Three different atoms in a one-dimensional trap

Atoms A, B and C of masses 6, 3 and 2 move on a continuous line, each in a harmonic trap with ħ = ω = 1. Pairs repel by gδ(x − x′), with g(AB) = 5, g(AC) = 1 and g(BC) = 0.5. E is the lowest level of even parity of the internal motion, without the centre of mass's ½.

Bounds are rounded outwards (lower ones down, upper ones up). Gaps come from the printed numbers.

In mass-scaled coordinates this is a plane oscillator, where a pair of reduced mass μ makes a δ line of strength γ = g√μ: 5√2 = 7.0711 for AB, 1√(3/2) = 1.2247 for AC and 0.5√(6/5) = 0.54772 for BC. Each ordering fills a wedge of angle φ, with cos²φ = 2 × (3/2)/6² = 1/12 (73.22°) for BAC, cos²φ = 2 × (6/5)/3² = 4/15 (58.91°) for ABC and cos²φ = (3/2) × (6/5)/2² = 9/20 (47.87°) for ACB. Free levels are 1, 3, 3, 3, 5, 5, 5, 5, …, and hard cores on all three pairs give 1 + 180°/73.22° in BAC, so 1 ≤ E ≤ 3.459.

In the free state with (0, 0) quanta along and across AB, √π V = 7.0711 + 1.2247 + 0.54772 ≈ 8.844, so first order estimates 1 + 8.844/√π = 5.990, beyond even the hard-core value.

Weinstein weakens each line by letting it act on only n Hermite modes. With G their free resolvent, each negative eigenvalue of 1/γ + G(ε) is a level lifted above ε. Take ε = 2.2 and the mode exp(−x²/2), which leaves 1.7 for the motion across. On one line G = Γ(−0.6)/2Γ(−0.1) = 0.1730. Between lines √π G = Σⱼ C(2j, j) 4⁻ʲ cos²ʲφ/(2j + 1 − ε):
AB and AC: −1/1.2 + (1/24)/0.8 + (1/384)/2.8 + (5/27648)/4.8 + 1.32×10⁻⁵/6.8 + …, so the whole series gives G = −0.4402
AB and BC: −1/1.2 + (2/15)/0.8 + (2/75)/2.8 + (4/675)/4.8 + (14/10125)/6.8 + …, so G = −0.3699
AC and BC: −1/1.2 + (9/40)/0.8 + (243/3200)/2.8 + (729/25600)/4.8 + 0.0112/6.8 + …, so G = −0.2915.
On AB, AC and BC, 1/γ + G = [[0.1414 + 0.1730, −0.4402, −0.3699], [−0.4402, 0.8165 + 0.1730, −0.2915], [−0.3699, −0.2915, 1.8257 + 0.1730]], with eigenvalues −0.0089, 1.20 and 2.11. Of one free level under 2.2, none can stay, so E ≥ 2.2. At 2.25, [[0.359, −0.419, −0.345], [−0.419, 1.034, −0.262], [−0.345, −0.262, 2.043]] lifts zero of one, too few.

Rayleigh–Ritz with polynomials in each wedge's polar coordinates gives upper bounds. Gaps are relative to the shift from 1, about 1.50.
n | trial functions | lower | upper | gap | time
1 | 7 | 2.20 | 2.55 | 23% | 70 ms
2 | 19 | 2.467 | 2.498 | 2.1% | 0.13 s
4 | 61 | 2.4913 | 2.4966 | 0.35% | 0.16 s
8 | 127 | 2.4952 | 2.4966 | 0.093% | 0.23 s
16 | 271 | 2.49612 | 2.49651 | 0.026% | 0.42 s
32 | 433 | 2.49638 | 2.49651 | 0.0087% | 0.99 s
So 2.49638 ≤ E ≤ 2.49651. Eight modes give 1.651 without AB (whose trial ⟨V⟩ is 0.129), 2.034 without AC (whose trial ⟨V⟩ is 0.273) and 2.244 without BC (whose trial ⟨V⟩ is 0.186).

The same methods enclose the other low levels of this symmetry.
level | free | bounds (lower at n = 8) | all cores hard
second | 3 | [3.227108, 3.227110] | 1 + 180°/58.91° ≈ 4.056 in ABC
third | 3 | [3.996078, 3.996091] | 1 + 180°/47.87° ≈ 4.760 in ACB
fourth | 3 | [4.3786, 4.3824] | 3 + 180°/73.22° ≈ 5.458 in BAC
fifth | 5 | [5.197935, 5.197940] | 1 + 360°/73.22° ≈ 5.917 in BAC
sixth | 5 | [5.362022, 5.362027] | 3 + 180°/58.91° ≈ 6.056 in ABC

Scaling all couplings:
g(AB), g(AC), g(BC) | lower at n = 16 | upper
0.5, 0.1, 0.05 | 1.399905 | 1.399921
2.5, 0.5, 0.25 | 2.10906 | 2.10932
10, 2, 1 | 2.91002 | 2.91038
50, 10, 5 | 3.384958 | 3.385004